Ground-state bootstrap of a double well coupled to two harmonic modes

On the whole of ℝ³, with ħ = 1, H = 0.5p_x² + 0.125p_y² + 0.5p_z² + V and
  V = 0.5(x² − 1)² − x + 0.5(y − x²/2)² + (z − x/2)².
Bound the ground energy E₀ on both sides.

Bounds, including derived ones, are rounded outwards (lower ones down, upper ones up). Widths and growth factors come from the printed numbers, and keep two significant digits.

Expanded, V = 0.625x⁴ − 0.5x²y − 0.75x² − xz + 0.5y² + z² − x + 0.5. The partial derivatives of V are
  V_x = 2.5x³ − xy − 1.5x − z − 1
  V_y = −0.5x² + y
  V_z = −x + 2z
Stationarity, ⟨[H, O]⟩ = 0, gives
  O = xp_x: ⟨p_x²⟩ = 2.5⟨x⁴⟩ − ⟨x²y⟩ − 1.5⟨x²⟩ − ⟨xz⟩ − ⟨x⟩
  O = yp_y: ⟨p_y²⟩ = −2⟨x²y⟩ + 4⟨y²⟩
  O = zp_z: ⟨p_z²⟩ = −⟨xz⟩ + 2⟨z²⟩
  O = p_x: 2.5⟨x³⟩ − ⟨xy⟩ − 1.5⟨x⟩ − ⟨z⟩ − 1 = 0
  O = p_y: −0.5⟨x²⟩ + ⟨y⟩ = 0
So E₀ = ⟨ε⟩, with ε = 1.875x⁴ − 1.25x²y − 1.5x² − 2xz + y² + 2z² − 1.5x + 0.5.

Every state has ⟨O†O⟩ ≥ 0, and the ground state also has ⟨O†[H, O]⟩ ≥ 0, as O cannot lower its energy.

Give weight 1 to x and weight 2 to y, z and each momentum. Both conditions, for all O up to a total weight, and stationarity, for products of two such O, form a semidefinite program in the moments. Its least and greatest ⟨H⟩ bound E₀, and its duals are checked exactly. The width between the bounds is relative to the zero-point energy, E₀ − min V ≈ 2.20.

constraints | free moments | lower | upper | width | seconds
⟨V⟩ with position moments only | 13 | −1.1035 | none | — | 0.01
weight 2, without ⟨O†[H, O]⟩ ≥ 0 | 9 | 1.034 | none | — | 0.02
weight 2 (8 operators) | 10 | 1.034 | 1.96 | 0.42 | 0.03
weight 3 (14 operators) | 28 | 1.086 | 1.137 | 0.023 | 0.09
weight 4 (35 operators) | 60 | 1.0965844 | 1.096599 | 6.6×10⁻⁶ | 1
weight 5 (56 operators) | 136 | 1.09658734 | 1.09658763 | 1.3×10⁻⁷ | 8

Trial states give E₀ ≤ 1.143 (Hartree product) and E₀ ≤ 1.09658744 (24 oscillator states a variable). The bootstrap's upper bound passes the first at weight 3.

With constraints left out at weight 4, each bound's distance from the opposite end of the best interval, [1.09658734, 1.09658744], grows by the factor in brackets:

restriction | lower | upper
momenta appear in no product | 1.086 (×3500) | 1.80 (×60000)
no product of two momenta | 1.096513 (×24) | 1.09684 (×22)
no O above weight 2 mixes variables | 1.0943 (×750) | 1.114 (×1500)
⟨O†[H, O]⟩ ≥ 0 only to weight 3, stationarity kept | 1.0893 (×2400) | 1.124 (×2400)
no O of weight 4 acts on y | 1.096529 (×19) | 1.09686 (×23)

The same constraints bound other means. The further columns are uncertified.

mean of | certified at weight 4 | a loose optimum at weight 2, without ⟨O†[H, O]⟩ ≥ 0 | Hartree product state
x | [0.86082, 0.86091] | 0.23 | 0.88
y | [0.51044, 0.51048] | 0.50 | 0.51
z | [0.43041, 0.43046] | 0.12 | 0.44
x² | [1.02089, 1.02096] | 1.01 | 1.03
y² | [0.53293, 0.53297] | 0.52 | 0.51
z² | [0.56314, 0.56317] | 0.52 | 0.55
xy | [0.48464, 0.48470] | 0.23 | 0.45
yz | [0.23929, 0.23933] | 0.11 | 0.23
xz | [0.43580, 0.43585] | 0.38 | 0.39

The covariance of x and y is in [0.04516, 0.04531], so they are correlated. The variance of z is at least 0.377, so the dipole sum rule makes its polarizability at least 4 × 0.377² ≥ 0.568. The harmonic approximation min V + ½Σω, with min V ≈ −1.103 and ω ≈ 0.45, 1.36, 2.94, gives 1.272, which is provably too high.